Sums of squares for the gap of a qutrit chain with a matrix-product ground state

On an infinite chain with the states |0⟩, |1⟩, |2⟩, Ω has amplitudes ⋯A(s₁)A(s₂)⋯, where
A(0) = [[2,−2], [−1,2]]
A(1) = [[1,2], [−1,−1]]
A(2) = [[2,1], [−3,−2]]
In H = Σhᵢ, each h projects 2 adjacent sites on the kernel of their density matrix in Ω. Bound the bulk gap Δ.

All bounds are rounded outwards (lower ones down, upper ones up). The percentage width comes from the printed bounds, as does the percentage after “at least”, which is rounded down.

The entries of A(s₁)A(s₂) give the 2-site states that occur in Ω:
(1,1): 6|00⟩ + 4|01⟩ + 10|02⟩ − |11⟩ − 4|12⟩ + 3|20⟩ + |21⟩ + |22⟩
(1,2): −8|00⟩ + 6|01⟩ + 6|02⟩ + 2|10⟩ − 3|12⟩ − 2|20⟩ + 3|21⟩
(2,1): −4|00⟩ − 3|01⟩ − 8|02⟩ − |10⟩ + |12⟩ − 4|20⟩ − |21⟩
(2,2): 6|00⟩ − 4|01⟩ − 5|02⟩ − |11⟩ + |12⟩ + 2|20⟩ − 4|21⟩ + |22⟩
They span 4 of 9 dimensions. Products of length 2 span all 2×2 matrices and 3 sites have exactly 4 zero-energy states. So on any longer stretch those differ only by their end indices, and Ω is the infinite chain's only one. The range of h is the orthogonal complement, spanned by these vectors:
|11⟩ + |22⟩
2|11⟩ − |12⟩ − |21⟩ − |22⟩
|00⟩ + |01⟩ + |02⟩ + |10⟩ + |11⟩ + 2|12⟩ − 3|20⟩ − 2|21⟩
|00⟩ + 8|01⟩ − 3|02⟩ − 4|10⟩ + |11⟩ + 2|12⟩ + |20⟩ − 2|21⟩
3|00⟩ − |01⟩ − 2|02⟩ + 7|10⟩ + |11⟩ − 2|12⟩ − 2|20⟩ + 6|21⟩ − |22⟩

The transfer map E(X) = ΣA(s)XA(s)ᵀ is [[9,0,0,9], [−9,−1,−3,−8], [−9,−3,−1,−8], [11,5,5,9]] on X₁₁,X₁₂,X₂₁,X₂₂. From (x − 2)(x³ − 14x² − 10x + 18) = 0 its top eigenvalue is λ = 14.60, with left eigenvector L = [[1,0.2443], [0.2443,0.9090]] and right R = [[1,−0.7515], [−0.7515,0.6223]]. The next in modulus is 2, so the correlation length is 0.503.

One site has density matrix [[0.801,−0.077,0.314], [−0.077,0.034,−0.002], [0.314,−0.002,0.165]]. A single mode Σₓe^(ikx)(Oₓ − ⟨O⟩)Ω is orthogonal to Ω, so Δ is at most its energy f/S, where f and S are the Fourier sums over all x of ⟨O₀†HOₓ⟩ and of the connected Cₓ = ⟨O₀†Oₓ⟩. Cₓ and S come from unrounded values:
O | ⟨O⟩ | C₀, C₁, C₂ | f | k | S | Δ ≤
|0⟩⟨0| | 0.801 | 0.160, 0.00248, 0.000523 | 0.171 − 0.00203 cos k | 0 | 0.166 | 1.02
|0⟩⟨1| | −0.0773 | 0.0281, −0.000258, 0.00990 | 0.0129 + 0.00120 cos k | π | 0.0484 | 0.242
|0⟩⟨2| | 0.314 | 0.0667, 0.0305, 0.0128 | 0.0374 + 0.00602 cos k | 0 | 0.154 | 0.282
|1⟩⟨0| | −0.0773 | 0.795, −0.000258, 0.00990 | 0.939 + 0.0366 cos k | π | 0.815 | 1.11
|1⟩⟨1| | 0.0341 | 0.0329, 0.00353, 0.00151 | 0.03571 − 0.0001275 cos k | 0 | 0.04293 | 0.829
|1⟩⟨2| | −0.00185 | 0.165, 0.00467, 0.000836 | 0.2073 − 0.01240 cos k | 0 | 0.1765 | 1.11
|2⟩⟨0| | 0.314 | 0.702, 0.0305, 0.0128 | 0.792 + 0.0922 cos k | π | 0.666 | 1.06
|2⟩⟨1| | −0.00185 | 0.0341, 0.00467, 0.000836 | 0.0526 + 0.00792 cos k | 0 | 0.0453 | 1.34
|2⟩⟨2| | 0.165 | 0.138, −0.0226, 0.00243 | 0.114303 − 0.00588002 cos k | π | 0.188670 | 0.638
Optimizing a plane wave of one tensor B that replaces the A's on 1, 2, 3, 4, 5 sites (8, 24, 72, 216, 648 parameters, 1 s) gives Δ ≤ 0.0713, 0.06058, 0.06046, 0.060449, 0.060449 at k = 0.

Lower bounds. Let εₘ be the least nonzero level of m consecutive terms with open ends. Terms more than 1 apart commute, so their products are ≥ 0, and ‖h‖ ≤ 1. Squaring the block and adding its translates, as Knabe did, then gives Δ ≥ (mεₘ − 1)/(m − 1), which no length below makes positive. More flexibly, a semidefinite program makes Σᵢⱼhᵢhⱼ/(m − |i − j|) − γΣhᵢ/m + Y⊗1 − 1⊗Y ≥ 0 on the block, where Y acts on the excited states of m − 1 terms, within each class of strings that they connect. Over all translates Y cancels and only distant products are missing, so H² ≥ γH and Δ ≥ γ.
m | largest matrix | εₘ ≥ | unknowns in Y | γ | seconds
2 | 27 | 0.0653 | 15 | fails (≈ −0.20) | <0.01
3 | 81 | 0.0633 | 276 | 0.0589 | 0.09
4 | 243 | 0.0623 | 3003 | 0.060358 | 7

What mattered at m = 3. Each version of that inequality is limited by a worst block state (uncertified), whose products at distance 0, 1, … add up to about the best γ, in units of its energy. With Y = 0 it has 5, 51, 44% of its energy on successive terms, whereas Y forces equal shares.
version | products by distance | γ
Y = 0 | 1.000, −1.386, 0.019 | none
no products beyond distance 1 | 1.000, −1.165 | none
full | 1.0000, −1.0768, 0.1358 | 0.0589

So 0.060358 ≤ Δ ≤ 0.060449, a width of 0.15% of the upper bound. The level ε₄ exceeds Δ by at least 3.0%. A ring of 9 sites has gap 0.0604 (uncertified).